Forces and potentials from energy bounds for ¹A₁, ³A₁ and ³B₂ in LiH₂³⁺ (isosceles triangle with apex angle 90°, R = 1.25 bohr)

Two electrons move in the continuum around fixed nuclei: H(1) and H(2) are each a distance R from Li, at an angle of 90°, where R = 1.25. In atomic units Ĥ = h₁ + h₂ + 1/r₁₂, with h = −∇²/2 − 1/r_H(1) − 3/r_Li − 1/r_H(2). Energies omit the nuclear repulsion, 2·3/1.25 + 1/1.768 ≈ 5.366. The point group is C2v, with H(1) at (0, 0.88, −0.53), Li at (0, 0, 0.35) and H(2) at (0, −0.88, −0.53). In each of the sectors ¹A₁ (totally symmetric), ³A₁ and ³B₂ (transforming like y), the levels are E₀ ≤ E₁ ≤ …, with each multiplet counted once. What does an enclosure of E₀ prove about the exact state?

Bounds are rounded outwards (lower ones and ρ down, upper ones up), and the factor 2λ + 2c − s is rounded up. Relative widths come from the printed numbers.

Certified lower bounds on the levels of h include −6.123 (1a₁), −2.937 (2a₁), −2.779 (1b₂), −2.085 (3a₁), −1.493 (2b₂), −1.431 (4a₁) and −1.254 (3b₂). Their sums bound the levels of Ĥ, as the repulsion is positive. Bazley's projection, 1/r₁₂ ≥ (Q r₁₂ Q)⁻¹ with Q spanned by the pairs of 29 orbitals, restores part of it:

sector | some low configurations without repulsion | Bazley's E₀ ≥ | Bazley's E₁ ≥
¹A₁ | (1a₁)² −12.246, 1a₁ 2a₁ −9.060, 1a₁ 3a₁ −8.208 | −10.642 | −8.163
³A₁ | 1a₁ 2a₁ −9.060, 1a₁ 3a₁ −8.208, 1a₁ 4a₁ −7.554 | −8.322 | −7.568
³B₂ | 1a₁ 1b₂ −8.902, 1a₁ 2b₂ −7.616, 1a₁ 3b₂ −7.377 | −8.156 | −7.093

A normalized ψ of K correlated Gaussians has λ = ⟨Ĥ⟩ and r = (Ĥ − λ)ψ. Even with half its kinetic energy, h is certified to stay above −11.1. So with T the electrons' kinetic energy and any s > 0, Ĥ + c ≥ (T + s)/2 for c = 22.2 + s/2. Given ρ ≤ E₁ and μ ≥ ⟨r|(Ĥ + c)⁻¹|r⟩, the weighted Temple inequality bounds λ − E₀ by ε = μ(ρ + c)/(ρ − λ). Where Bazley's bound on E₀ is closer, ε is the distance to that. The part χ of ψ orthogonal to the exact state lies above ρ and has ⟨χ|Ĥ − E₀|χ⟩ ≤ ε, so ‖χ‖² ≤ b = ε/(ρ − λ) and ⟨χ|T|χ⟩ ≤ τ = 2ε + (2λ + 2c − s)b. By hydrogen's inequality ⟨χ|1/r|χ⟩ ≤ ‖χ‖‖∇χ‖, its 1/r₁₂ is at most √(bτ), and its Σ1/r over both electrons twice that. For an operator A ≥ 0, √⟨A⟩ obeys the triangle inequality, so the exact mean lies between the two values (√⟨ψ|A|ψ⟩ ± √⟨χ|A|χ⟩)², once the larger is divided by 1 − b. Each step is rounded outwards, with μ covering the rounding of λ, and each ± has one more unit in its last digit for the rounding of the root before it.

¹A₁ has ρ = −8.163, s = 5 and c = 24.7. Some smaller bases give:

K | λ | μ | ε | b | τ | √(T in ψ) ± √τ | exact T
16 | −10.5347 | 0.00564 | 0.0394 | 0.0167 | 0.469 | 2.691 ± 0.686 | [4.0, 11.6]
32 | −10.53666 | 0.000549 | 0.00383 | 0.00162 | 0.0455 | 2.691 ± 0.215 | [6.1, 8.5]
64 | −10.536858 | 4.77×10⁻⁵ | 0.000333 | 0.000141 | 0.00396 | 2.6915 ± 0.0631 | [6.90, 7.59]

At K = 128 (25 s), λ = −10.5368740 and μ = 4.36×10⁻⁶. Rounding up, ε = 0.0000304, b = 0.0000304/2.3738740 = 1.29×10⁻⁵, τ = 2·0.0000304 + 23.33·1.29×10⁻⁵ = 0.000362 and √(bτ) = 6.84×10⁻⁵.

A | mean in ψ | its root ± √(bound in χ) | exact mean | relative width
T | 7.24397 | 2.6915 ± 0.0192 | [7.14, 7.35] | 2.9%
1/r₁₂ | 1.555459 | 1.24718 ± 0.00829 | [1.534, 1.577] | 2.8%
Σ1/r_H(1) | 1.67491 | 1.2942 ± 0.0118 | [1.644, 1.706] | 3.7%
Σ1/r_Li | 5.32883 | 2.3084 ± 0.0118 | [5.27, 5.39] | 2.3%

³A₁ has ρ = −7.568, s = 5 and c = 24.7. Some smaller bases give:

K | λ | μ | ε | b | τ | √(T in ψ) ± √τ | exact T
32 | −8.3116 | 0.00200 | 0.0104 | 0.0140 | 0.410 | 2.499 ± 0.642 | [3.4, 10.1]
64 | −8.31244 | 0.000217 | 0.00500 | 0.00672 | 0.197 | 2.499 ± 0.445 | [4.2, 8.8]
128 | −8.312520 | 2.90×10⁻⁵ | 0.000668 | 0.000898 | 0.0263 | 2.499 ± 0.164 | [5.4, 7.1]

At K = 256 (86 s), λ = −8.3125301 and μ = 4.00×10⁻⁶. Rounding up, ε = 0.0000921, b = 0.0000921/0.7445301 = 0.000124, τ = 2·0.0000921 + 27.78·0.000124 = 0.00363 and √(bτ) = 0.000671.

A | mean in ψ | its root ± √(bound in χ) | exact mean | relative width
T | 6.24330 | 2.4987 ± 0.0604 | [5.94, 6.55] | 9.8%
1/r₁₂ | 0.71168 | 0.8436 ± 0.0261 | [0.668, 0.757] | 13%
Σ1/r_H(1) | 1.81402 | 1.3469 ± 0.0368 | [1.71, 1.92] | 12%
Σ1/r_Li | 3.87982 | 1.9697 ± 0.0368 | [3.73, 4.03] | 7.7%

³B₂ has ρ = −7.093, s = 5 and c = 24.7. Some smaller bases give:

K | λ | μ | ε | b | τ | √(T in ψ) ± √τ | exact T
32 | −8.1461 | 0.00120 | 0.0099 | 0.00941 | 0.285 | 2.434 ± 0.535 | [3.6, 8.9]
64 | −8.14660 | 0.000150 | 0.00251 | 0.00239 | 0.0723 | 2.434 ± 0.270 | [4.6, 7.4]
128 | −8.146653 | 2.24×10⁻⁵ | 0.000375 | 0.000356 | 0.0108 | 2.434 ± 0.105 | [5.4, 6.5]

At K = 256 (88 s), λ = −8.1466608 and μ = 3.39×10⁻⁶. Rounding up, ε = 0.0000567, b = 0.0000567/1.0536608 = 5.39×10⁻⁵, τ = 2·0.0000567 + 28.11·5.39×10⁻⁵ = 0.00163 and √(bτ) = 0.000297.

A | mean in ψ | its root ± √(bound in χ) | exact mean | relative width
T | 5.92231 | 2.4336 ± 0.0405 | [5.72, 6.13] | 6.9%
1/r₁₂ | 0.71813 | 0.8474 ± 0.0174 | [0.688, 0.748] | 8.4%
Σ1/r_H(1) | 1.80075 | 1.3419 ± 0.0245 | [1.73, 1.87] | 7.8%
Σ1/r_Li | 3.72853 | 1.9309 ± 0.0245 | [3.63, 3.83] | 5.4%

The total energy E is E₀ ∈ [λ − ε, λ] plus the centres' own [5.3656, 5.3657]. The virial theorem gives the force on a uniform stretch, −R dE/dR = E + ⟨T⟩:

state | E | E + ⟨T⟩ | dE/dR | the frame tends to
¹A₁ | [−5.1714, −5.1711] | [1.9686, 2.1789] | [−1.75, −1.57] | expand
³A₁ | [−2.9471, −2.9468] | [2.9929, 3.6032] | [−2.89, −2.39] | expand
³B₂ | [−2.7812, −2.7809] | [2.9388, 3.3491] | [−2.68, −2.35] | expand

The exact means are ordered (with overlapping ones in braces) as follows.
T: {³B₂, ³A₁} < ¹A₁
1/r₁₂: {³A₁, ³B₂} < ¹A₁
Σ1/r_H(1): ¹A₁ < {³A₁, ³B₂}
Σ1/r_Li: {³B₂, ³A₁} < ¹A₁